The order of the low levels of BH₃⁶⁺ (centred triangle, R = 0.8 bohr)

Two electrons move in the continuum around fixed nuclei: H(1), H(2) and H(3) form an equilateral triangle, at a distance R from B at its centre, where R = 0.8. In atomic units Ĥ = h₁ + h₂ + 1/r₁₂, with h = −∇²/2 − 5/r_B − 1/r_H(1) − 1/r_H(2) − 1/r_H(3). Energies omit the nuclear repulsion, 3·5/0.8 + 3·1/1.386 ≈ 20.915. The point group is D3h, with B at (0, 0, 0), H(1) at (0.80, 0, 0), H(2) at (−0.40, 0.69, 0) and H(3) at (−0.40, −0.69, 0). Levels are numbered 1¹A₁′, 2¹A₁′, … in each sector. How much of their order can be proved?

Bounds are rounded outwards (lower ones down, upper ones up). Gaps come from the printed numbers.

The states of h below −1.59 are counted by the eigenvalues above 1 of its Birman–Schwinger kernel. Expanding that in 2024 Sturmians, with a bound on the rest, shows that eigenvalue number 31 is at most 0.915, so there are only 30: 7×a₁′ + 6×e′ + 4×a₂″ + 3×e″ + a₂′. Gaussian orbitals |i⟩ approximate those, and 2×a₂″ + 3×e′ + 3×a₁′ + e″ more allow for correlation. Bounds on their residuals prove h ≥ Σ eᵢ|i⟩⟨i| − 1.59(1 − P), where P projects on all 43. These are the main ones used below, with their radius about the centre of charge, their mean inverse distance from each kind of centre (which shows where they sit) and their e:

orbital | √⟨r²⟩ | ⟨1/r_B⟩ | ⟨1/r_H(1)⟩ | e
1a₁′ | 0.345 | 5.00 | 1.25 | −16.250
1e′ | 0.882 | 1.47 | 1.25 | −6.618
2a₁′ | 1.06 | 1.58 | 1.08 | −6.073
1a₂″ | 0.908 | 1.46 | 0.98 | −5.945
2e′ | 1.4 | 0.87 | 0.89 | −3.623
3a₁′ | 1.5 | 0.81 | 0.76 | −3.357
1e″ | 1.5 | 0.80 | 0.73 | −3.314
3e′ | 1.9 | 0.76 | 0.65 | −3.125
2a₂″ | 2.0 | 0.74 | 0.58 | −2.966
4a₁′ | 2.2 | 0.76 | 0.58 | −2.942

Without repulsion a configuration has its bare energy, the sum of its e. A state with an electron outside P is only known to lie above −16.250 − 1.59 = −17.840, a ceiling on every bound from these orbitals. Bazley's projection restores part of the repulsion: by Cauchy–Schwarz, 1/r₁₂ is at least the operator that is (Q r₁₂ Q)⁻¹ on a set Q of configurations and 0 elsewhere, so that replacement lowers every level. Here Q holds all 1849 products, and the true Ĥ in the same space gives upper bounds (44 s). Each gap is relative to the level's distance below the one-electron ion at −16.250.

level | leading configuration (uncertified) | its bare energy | lower | upper | gap
1¹A₁′ | (1a₁′)² 99% | −16.250 − 16.250 = −32.500 | −29.754 | −29.512 | 1.8%
1³E′ | 1a₁′ 1e′ 99% | −16.250 − 6.618 = −22.868 | −21.634 | −21.615 | 0.35%
1¹E′ | 1a₁′ 1e′ 97% | −16.250 − 6.618 = −22.868 | −21.481 | −21.427 | 1.0%
1³A₁′ | 1a₁′ 2a₁′ 99% | −16.250 − 6.073 = −22.323 | −21.265 | −21.250 | 0.30%
2¹A₁′ | 1a₁′ 2a₁′ 96% | −16.250 − 6.073 = −22.323 | −21.046 | −20.958 | 1.9%
1³A₂″ | 1a₁′ 1a₂″ 98% | −16.250 − 5.945 = −22.195 | −20.978 | −20.960 | 0.38%
1¹A₂″ | 1a₁′ 1a₂″ 97% | −16.250 − 5.945 = −22.195 | −20.834 | −20.789 | 0.99%
2³E′ | 1a₁′ 2e′ 97% | −16.250 − 3.623 = −19.873 | −19.073 | −19.053 | 0.71%
2¹E′ | 1a₁′ 2e′ 96% | −16.250 − 3.623 = −19.873 | −19.067 | −19.045 | 0.79%
2³A₁′ | 1a₁′ 3a₁′ 96% | −16.250 − 3.357 = −19.607 | −18.860 | −18.842 | 0.69%
3¹A₁′ | 1a₁′ 3a₁′ 96% | −16.250 − 3.357 = −19.607 | −18.856 | −18.836 | 0.77%
1³E″ | 1a₁′ 1e″ 97% | −16.250 − 3.314 = −19.564 | −18.830 | −18.812 | 0.70%
1¹E″ | 1a₁′ 1e″ 97% | −16.250 − 3.314 = −19.564 | −18.826 | −18.807 | 0.74%
3³E′ | 1a₁′ 3e′ 95% | −16.250 − 3.125 = −19.375 | −18.722 | −18.703 | 0.77%
3¹E′ | 1a₁′ 3e′ 92% | −16.250 − 3.125 = −19.375 | −18.677 | −18.641 | 1.5%
3³A₁′ | 1a₁′ 4a₁′ 96% | −16.250 − 2.942 = −19.192 | −18.613 | −18.597 | 0.68%
2³A₂″ | 1a₁′ 2a₂″ 95% | −16.250 − 2.966 = −19.216 | −18.576 | −18.562 | 0.61%
4¹A₁′ | 1a₁′ 4a₁′ 91% | −16.250 − 2.942 = −19.192 | −18.557 | −18.510 | 2.1%
2¹A₂″ | 1a₁′ 2a₂″ 91% | −16.250 − 2.966 = −19.216 | −18.531 | −18.503 | 1.2%

The same calculation puts every other level at −17.853 or above, so exactly 6·1 + 4·2 + 5·3 + 4·6 = 53 states lie lower, counting each level's spin and spatial degeneracy. The proved order is 1¹A₁′ < 1³E′ < 1¹E′ < 1³A₁′ < {2¹A₁′, 1³A₂″} < 1¹A₂″ < {2³E′, 2¹E′} < {2³A₁′, 3¹A₁′} < {1³E″, 1¹E″} < 3³E′ < 3¹E′ < 3³A₁′ < 2³A₂″ < {4¹A₁′, 2¹A₂″}, with overlapping enclosures in braces. Repulsion puts 3³A₁′ below 2¹A₂″, although 1a₁′ 4a₁′ starts 0.024 above 1a₁′ 2a₂″.

Separate Temple–Lehmann bounds with correlated Gaussians narrow 1¹A₁′ to [−29.524410, −29.5243979], 1³E′ to [−21.618520, −21.617947], 1¹E′ to [−21.434419, −21.433812] and 2¹A₁′ to [−20.97200, −20.97184].

Where one configuration makes up at least half of both a triplet and a singlet of the same symmetry, the best of these enclosures test Hund's rule. The means are those of the pure configuration in each spin:

configuration | levels | ⟨r₁₂⟩ | ⟨1/r₁₂⟩ | singlet − triplet | lower level
1a₁′ 1e′ | 1³E′, 1¹E′ | 0.912, 0.839 | 1.29, 1.54 | [0.183528, 0.184708] | triplet
1a₁′ 2a₁′ | 1³A₁′, 2¹A₁′ | 1.05, 1.02 | 1.10, 1.43 | [0.27800, 0.29316] | triplet
1a₁′ 1a₂″ | 1³A₂″, 1¹A₂″ | 0.927, 0.859 | 1.28, 1.52 | [0.126, 0.189] | triplet
1a₁′ 2e′ | 2³E′, 2¹E′ | 1.36, 1.36 | 0.857, 0.875 | [−0.014, 0.028] | undecided
1a₁′ 3a₁′ | 2³A₁′, 3¹A₁′ | 1.45, 1.45 | 0.802, 0.814 | [−0.014, 0.024] | undecided
1a₁′ 1e″ | 1³E″, 1¹E″ | 1.48, 1.48 | 0.789, 0.799 | [−0.014, 0.023] | undecided
1a₁′ 3e′ | 3³E′, 3¹E′ | 1.83, 1.82 | 0.697, 0.775 | [0.026, 0.081] | triplet
1a₁′ 4a₁′ | 3³A₁′, 4¹A₁′ | 2.06, 2.05 | 0.611, 0.702 | [0.040, 0.103] | triplet
1a₁′ 2a₂″ | 2³A₂″, 2¹A₂″ | 1.90, 1.88 | 0.681, 0.757 | [0.031, 0.073] | triplet